Particular solutions in a convex heptagon

The vertices are A(0, 0), B(3, 0), C(5, 1), D(6, 2), E(5, 5), F(2, 5) and G(1, 3), anticlockwise. Enclose the lowest eigenvalues of the continuum −∇² with hard walls.

Bounds are rounded outwards (lower ones down, upper ones up), and the relative error ε is rounded up.

In polar coordinates about a corner, with θ = 0 on the next side and continuous across the polygon, write [ν] = J_ν(0.958r) sin νθ. If ν is a multiple of 180°/angle, this vanishes on both adjacent sides. The sum u of the terms below solves −∇²u = 0.958²u exactly, and is fitted to be small on the walls. Every fit starts from an accurate finite-element estimate of the level.

corner | angle | terms | r, θ at (3, 2.5) | value there
A | 71.57° | −4.32[2.515] | 3.905, 39.8° | −1.938
B | 153.43° | 0.95[1.173] − 0.48[2.346] − 1.32[3.519] | 2.500, 63.4° | 0.510
C | 161.57° | 0.74[1.114] − 3[2.228] + 1.65[3.342] | 2.500, 98.1° | 0.954
D | 116.57° | 0.73[1.544] + 1.91[3.088] | 3.041, 62.1° | 0.252
E | 108.43° | 1.69[1.660] − 3.41[3.320] | 3.202, 51.3° | 0.672
F | 116.57° | 1.74[1.544] + 1.74[3.088] | 2.693, 48.4° | 1.063
G | 171.87° | −1.03[1.047] − 1.24[2.095] + 0.91[3.142] + 2.32[4.189] | 2.062, 94.4° | −0.516

side | u at its midpoint, corner by corner | proved bound on its size along the side
AB | 0.903 − 0.737 − 0.465 + 0.546 − 0.249 = −0.002 | 0.023
BC | −0.5997 − 0.0641 + 1.5333 + 0.1899 − 1.0531 = 0.0063 | 0.013
CD | −0.2764 − 0.0571 + 0.8075 − 0.5788 + 0.1176 = 0.0128 | 0.015
DE | 0.5850 − 0.6822 − 0.6511 − 0.3124 + 1.0665 = 0.0058 | 0.011
EF | 0.0583 − 0.0826 − 1.1048 + 0.8160 + 0.3129 = −0.0002 | 0.0037
FG | −0.1738 + 0.4925 − 0.1119 + 0.3870 − 0.5816 = 0.0122 | 0.018
GA | 0.234 + 1.562 − 0.671 − 1.287 + 0.174 = 0.012 | 0.029

On the disc of radius 2 about (3, 2.5), the angular mean of u is 0.997 J₀(0.958r), whose square integrates to 0.997²π×2²(J₀² + J₁²), with J₀ = 0.273 and J₁ = 0.581 at the rim. So ‖u‖ ≥ 2.26. Then ε = (wall maximum)√area/‖u‖ ≤ 0.029√21.5/2.26 ≤ 0.060, and Moler–Payne puts a level between 0.958²/(1 ± ε), in [0.865, 0.977]. It is λ₁, since finite elements prove λ₂ ≥ 2.02. Longer sums, with the wavenumber refitted, give:

terms | relative error ε | lower | upper | time
24 | 0.011 | 0.913 | 0.935 | 0.3 s
32 | 0.0037 | 0.9205 | 0.9274 | 0.4 s
40 | 0.00013 | 0.92383 | 0.92408 | 0.4 s
48 | 2.5×10⁻⁵ | 0.923933 | 0.923980 | 0.5 s

With one corner left out and all 40 terms placed at the others, ε is 0.019 without B (ν = 1.173), 0.014 without C (ν = 1.114), 0.011 without G (ν = 1.047), 0.0083 without F (ν = 1.544), 0.0072 without D (ν = 1.544), 0.0050 without E (ν = 1.660) and 0.00033 without A (ν = 2.515).

Higher levels are enclosed in the same way, and numbered by finite-element bounds on their neighbours.

level | the one before ≤ | the next ≥ | ε, 48 terms | enclosure
2 | 0.924 | 2.54 | 1.2×10⁻⁵ | 2.038591 to 2.038641
3 | 2.04 | 3.51 | 1.6×10⁻⁵ | 2.570758 to 2.570842
4 | 2.58 | 4.19 | 0.00018 | 3.5643 to 3.5657